A ladder of bounds on the lowest ¹Σ⁺, ³Σ⁺ and ³Π levels of BH₃⁶⁺ (line, R = 1.25 bohr)

Two electrons move in the continuum around fixed nuclei: H(1), B, H(2) and H(3) lie on a line in that order, with spacing R, where R = 1.25. In atomic units Ĥ = h₁ + h₂ + 1/r₁₂, with h = −∇²/2 − 1/r_H(1) − 5/r_B − 1/r_H(2) − 1/r_H(3). Energies omit the nuclear repulsion, 1/1.25 + 2·5/1.25 + 1/2.5 + 5/2.5 + 1/3.75 ≈ 11.467. The point group is C∞v, of whose rotations about the z axis only multiples of 45° are used to sort the states. In each of the sectors ¹Σ⁺ (totally symmetric), ³Σ⁺ and ³Π (transforming like x), the levels are E₀ ≤ E₁ ≤ …, with each multiplet counted once. Enclose E₀.

Bounds are rounded outwards (lower ones and ρ down, upper ones up). Percentage gaps come from the printed numbers.

The simplest bound unites the centres. With the hydrogen-like g_A = −∇²/2 − 8/r_A, h = (1/8)g_H(1) + (5/8)g_B + (1/8)g_H(2) + (1/8)g_H(3), so dropping the repulsion and filling each g's shells gives at least −64 for singlets (1s²) and −40 for triplets (1s 2s). The states of h below −1.55 are counted by the eigenvalues above 1 of its Birman–Schwinger kernel. Expanding that in 2024 Sturmians, with a bound on the rest, shows that eigenvalue number 31 is at most 0.978, so there are only 30: 10×σ + 6×π + 3×δ + φ. Gaussian orbitals |i⟩ approximate those, and 7×σ + 3×π + δ more allow for correlation. Bounds on their residuals prove h ≥ Σ eᵢ|i⟩⟨i| − 1.55(1 − P), where P projects on all 45. These are the main ones used below, with their radius about the centre of charge, their mean inverse distance from each kind of centre (which shows where they sit) and their e:

orbital | √⟨r²⟩ | ⟨1/r_H(1)⟩ | ⟨1/r_B⟩ | ⟨1/r_H(2)⟩ | ⟨1/r_H(3)⟩ | e
1σ | 0.466 | 0.80 | 5.00 | 0.80 | 0.40 | −14.511
2σ | 1.02 | 0.70 | 1.21 | 1.34 | 0.54 | −5.541
3σ | 1.35 | 1.17 | 1.29 | 0.65 | 0.36 | −5.119
1π | 1.06 | 0.69 | 1.32 | 0.72 | 0.39 | −4.906
4σ | 1.7 | 0.49 | 0.77 | 1.02 | 0.96 | −3.624
5σ | 1.9 | 0.87 | 0.72 | 0.66 | 0.54 | −3.113
2π | 1.7 | 0.56 | 0.68 | 0.72 | 0.49 | −3.022
3π | 2.2 | 0.53 | 0.68 | 0.46 | 0.33 | −2.616
4π | 2.5 | 0.45 | 0.47 | 0.50 | 0.50 | −2.026

¹Σ⁺ has 17·18/2 (σ⊗σ) + 9·10/2 (π⊗π) + 4·5/2 (δ⊗δ) + 1·2/2 (φ⊗φ) = 209 configurations. ³Σ⁺ has 17·16/2 (σ⊗σ) + 9·8/2 (π⊗π) + 4·3/2 (δ⊗δ) = 178 configurations. ³Π has 17·9 (σ⊗π) + 9·4 (π⊗δ) + 4·1 (δ⊗φ) = 193 configurations. Without repulsion a configuration has its bare energy, the sum of its e. A state with an electron outside P is only known to lie above −14.511 − 1.55 = −16.061, a ceiling on every bound from these orbitals. Bazley's projection restores part of the repulsion: by Cauchy–Schwarz, 1/r₁₂ is at least the operator that is (Q r₁₂ Q)⁻¹ on a set Q of configurations and 0 elsewhere, so that replacement lowers every level.

Alone in Q, a configuration is lifted by 1/⟨r₁₂⟩, which is less than its true ⟨1/r₁₂⟩, while the others stay at their bare energies. The lowest few are:

sector | configuration | bare | ⟨r₁₂⟩ | bare + 1/⟨r₁₂⟩ | ⟨1/r₁₂⟩
¹Σ⁺ | (1σ)² | −14.511 − 14.511 = −29.022 | 0.4373 | −26.74 | 3.13
¹Σ⁺ | 1σ 2σ | −14.511 − 5.541 = −20.052 | 1.058 | −19.11 | 1.24
¹Σ⁺ | 1σ 3σ | −14.511 − 5.119 = −19.630 | 1.158 | −18.77 | 1.21
¹Σ⁺ | 1σ 4σ | −14.511 − 3.624 = −18.135 | 1.786 | −17.58 | 0.760
³Σ⁺ | 1σ 2σ | −14.511 − 5.541 = −20.052 | 1.106 | −19.15 | 1.08
³Σ⁺ | 1σ 3σ | −14.511 − 5.119 = −19.630 | 1.181 | −18.78 | 0.990
³Σ⁺ | 1σ 4σ | −14.511 − 3.624 = −18.135 | 1.795 | −17.58 | 0.695
³Σ⁺ | 1σ 5σ | −14.511 − 3.113 = −17.624 | 1.825 | −17.08 | 0.690
³Π | 1σ 1π | −14.511 − 4.906 = −19.417 | 1.018 | −18.43 | 1.18
³Π | 1σ 2π | −14.511 − 3.022 = −17.533 | 1.724 | −16.95 | 0.677
³Π | 1σ 3π | −14.511 − 2.616 = −17.127 | 2.068 | −16.64 | 0.631
³Π | 1σ 4π | −14.511 − 2.026 = −16.537 | 2.474 | −16.13 | 0.468

With Q made of all configurations of the lowest orbitals (35 s in all), each sector's first two levels are bounded as follows:

orbitals | size of Q in ¹Σ⁺ | E₀ ≥ | E₁ ≥ | size of Q in ³Σ⁺ | E₀ ≥ | E₁ ≥ | size of Q in ³Π | E₀ ≥ | E₁ ≥
1 | 1 | −26.736 | −20.052 | 0 | −20.052 | −19.630 | 0 | −19.417 | −17.533
2 | 3 | −26.727 | −19.630 | 1 | −19.630 | −19.149 | 0 | −19.417 | −17.533
3 | 6 | −26.668 | −19.105 | 3 | −19.146 | −18.774 | 0 | −19.417 | −17.533
5 | 7 | −26.663 | −19.104 | 3 | −19.146 | −18.774 | 3 | −18.429 | −17.533
7 | 16 | −26.650 | −19.059 | 10 | −19.112 | −18.771 | 5 | −18.427 | −17.533
12 | 25 | −26.636 | −19.056 | 16 | −19.108 | −18.741 | 14 | −18.422 | −17.127
18 | 47 | −26.624 | −19.039 | 34 | −19.097 | −18.739 | 36 | −18.387 | −16.943
30 | 83 | −26.616 | −19.034 | 63 | −19.092 | −18.731 | 81 | −18.376 | −16.926
36 | 140 | −26.547 | −19.004 | 115 | −19.072 | −18.707 | 122 | −18.351 | −16.919
45 | 209 | −26.260 | −18.958 | 178 | −19.045 | −18.676 | 193 | −18.310 | −16.901

For a normalized ψ of K symmetrized correlated Gaussians, λ = ⟨Ĥ⟩ is an upper bound and r = (Ĥ − λ)ψ is the residual. If λ < ρ ≤ E₁, then (Ĥ − E₀)(Ĥ − ρ) ≥ 0, which gives Temple's E₀ ≥ λ − ‖r‖²/(ρ − λ). Even with half its kinetic energy, h is certified to stay above −30. So with T the electrons' kinetic energy and any s > 0, Ĥ + c ≥ (T + s)/2 for c = 60 + s/2. Dividing the product by Ĥ + c discounts the residual's short wavelengths, and gives the weighted bound E₀ ≥ λ − μ(ρ + c)/(ρ − λ) for a certified μ ≥ 2⟨r|(T + s)⁻¹|r⟩. Both norms are rounded up far enough to cover the rounding of λ.

¹Σ⁺ has ρ = −18.958, s = 20 and c = 70:

K | λ | ‖r‖² | μ | Temple's bound | weighted bound | seconds
2 | −25.505 | 299 | 1.10 | −71.2 | −34.081 | 0.06
4 | −25.913 | 187 | 0.261 | −52.9 | −27.829 | 0.1
8 | −26.018 | 97.6 | 0.0344 | −39.9 | −26.267 | 0.3
16 | −26.0312 | 33.4 | 0.00385 | −30.76 | −26.0590 | 0.6
32 | −26.03296 | 15.8 | 0.000554 | −28.27 | −26.03696 | 1.4
64 | −26.033159 | 5.40 | 3.84×10⁻⁵ | −26.797 | −26.033437 | 3.9
128 | −26.0331714 | 3.03 | 2.74×10⁻⁶ | −26.462 | −26.0331912 | 13

In the last row ρ − λ = 7.0751714, so the weighted bound subtracts 2.74×10⁻⁶·51.042/7.0751714 ≤ 0.0000198.

³Σ⁺ has ρ = −18.676, s = 20 and c = 70:

K | λ | ‖r‖² | μ | Temple's bound | weighted bound | seconds
4 | −18.786 | 135 | 0.261 | −1246.1 | −140.564 | 0.1
8 | −18.922 | 70.8 | 0.0846 | −306.8 | −36.573 | 0.3
16 | −18.997 | 60.7 | 0.0464 | −208.1 | −26.416 | 0.6
32 | −19.022 | 30.4 | 0.00847 | −106.9 | −20.279 | 1.4
64 | −19.026 | 12.7 | 0.00108 | −55.4 | −19.185 | 3.7
128 | −19.0264 | 5.59 | 9.99×10⁻⁵ | −35.0 | −19.0411 | 11
256 | −19.02648 | 2.77 | 1.50×10⁻⁵ | −26.93 | −19.02868 | 42

In the last row ρ − λ = 0.35048, so the weighted bound subtracts 1.50×10⁻⁵·51.324/0.35048 ≤ 0.00220.

³Π has ρ = −16.901, s = 20 and c = 70 (its Gaussians also reach ³Φ, which Bazley's bound puts above −16.061):

K | λ | ‖r‖² | μ | Temple's bound | weighted bound | seconds
4 | −18.152 | 127 | 0.225 | −119.7 | −27.703 | 0.2
8 | −18.260 | 67.6 | 0.0368 | −68.1 | −19.698 | 0.4
16 | −18.282 | 31.1 | 0.00903 | −40.9 | −18.630 | 1.0
32 | −18.2872 | 14.0 | 0.00140 | −28.4 | −18.3409 | 2.5
64 | −18.28789 | 7.24 | 0.000212 | −23.51 | −18.29601 | 6.7
128 | −18.28796 | 3.31 | 5.42×10⁻⁵ | −20.68 | −18.29004 | 20
256 | −18.28798 | 3.11 | 2.86×10⁻⁵ | −20.54 | −18.28908 | 60

In the last row ρ − λ = 1.38698, so the weighted bound subtracts 2.86×10⁻⁵·53.099/1.38698 ≤ 0.00110.

Here are the lower bounds together. In brackets is each one's gap to the best upper bound, relative to the ionization energy (the ion's ground energy, from a separate trial function, less this level's upper bound: −14.501 + 26.033 = 11.532 for ¹Σ⁺, −14.501 + 19.026 = 4.525 for ³Σ⁺, −14.501 + 18.287 = 3.786 for ³Π).

method | ¹Σ⁺ | ³Σ⁺ | ³Π
united centres | −64 (329%) | −40 (464%) | −40 (573%)
bare | −29.022 (26%) | −20.052 (23%) | −19.417 (30%)
Bazley, one configuration | −26.736 (6.1%) | −19.630 (13%) | −18.435 (3.9%)
Bazley, 45 orbitals | −26.260 (2.0%) | −19.045 (0.41%) | −18.310 (0.58%)
Temple | −26.462 (3.7%) | −26.93 (175%) | −20.54 (59%)
weighted | −26.0331912 (0.00017%) | −19.02868 (0.049%) | −18.28908 (0.029%)
E₀ ∈ | [−26.0331912, −26.0331714] | [−19.02868, −19.02648] | [−18.28908, −18.28798]

³Σ⁺ − ¹Σ⁺ is in [7.0044914, 7.0067112], and the first row whose bound on ³Σ⁺ proves that order is "bare". ³Π − ¹Σ⁺ is in [7.7440914, 7.7452112], and the first row whose bound on ³Π proves that order is "bare". Adding at least 11.466 for the centres puts ¹Σ⁺ above −14.568, at least 7.404 above separated ground-state B³⁺ + H⁺ + H⁺ + H⁺ (at most −(5 − 5/16)² ≤ −21.972, by a screened 1s² trial function). Adding at least 11.466 for the centres puts ³Σ⁺ above −7.563, at least 5.437 above separated ground-state B⁴⁺ + H + H⁺ + H⁺ (−25/2 − 1/2 = −13). The lowest triplet is ³Σ⁺, as the same methods give ³Π ≥ −18.28908, ³Δ ≥ −16.618 and at least −16.061 in every other sector. The last trial functions have these means, which are not bounds (Σ runs over the electrons, and equivalent centres are averaged):

state | kinetic energy | r₁₂ | 1/r₁₂ | Σ1/r_H(1) | Σ1/r_B | Σ1/r_H(2) | Σ1/r_H(3)
¹Σ⁺ | 22.022 | 0.483 | 2.814 | 1.600 | 9.373 | 1.604 | 0.801
³Σ⁺ | 14.833 | 1.26 | 0.946 | 1.368 | 6.028 | 2.269 | 1.026
³Π | 15.005 | 1.15 | 1.052 | 1.463 | 6.118 | 1.499 | 0.794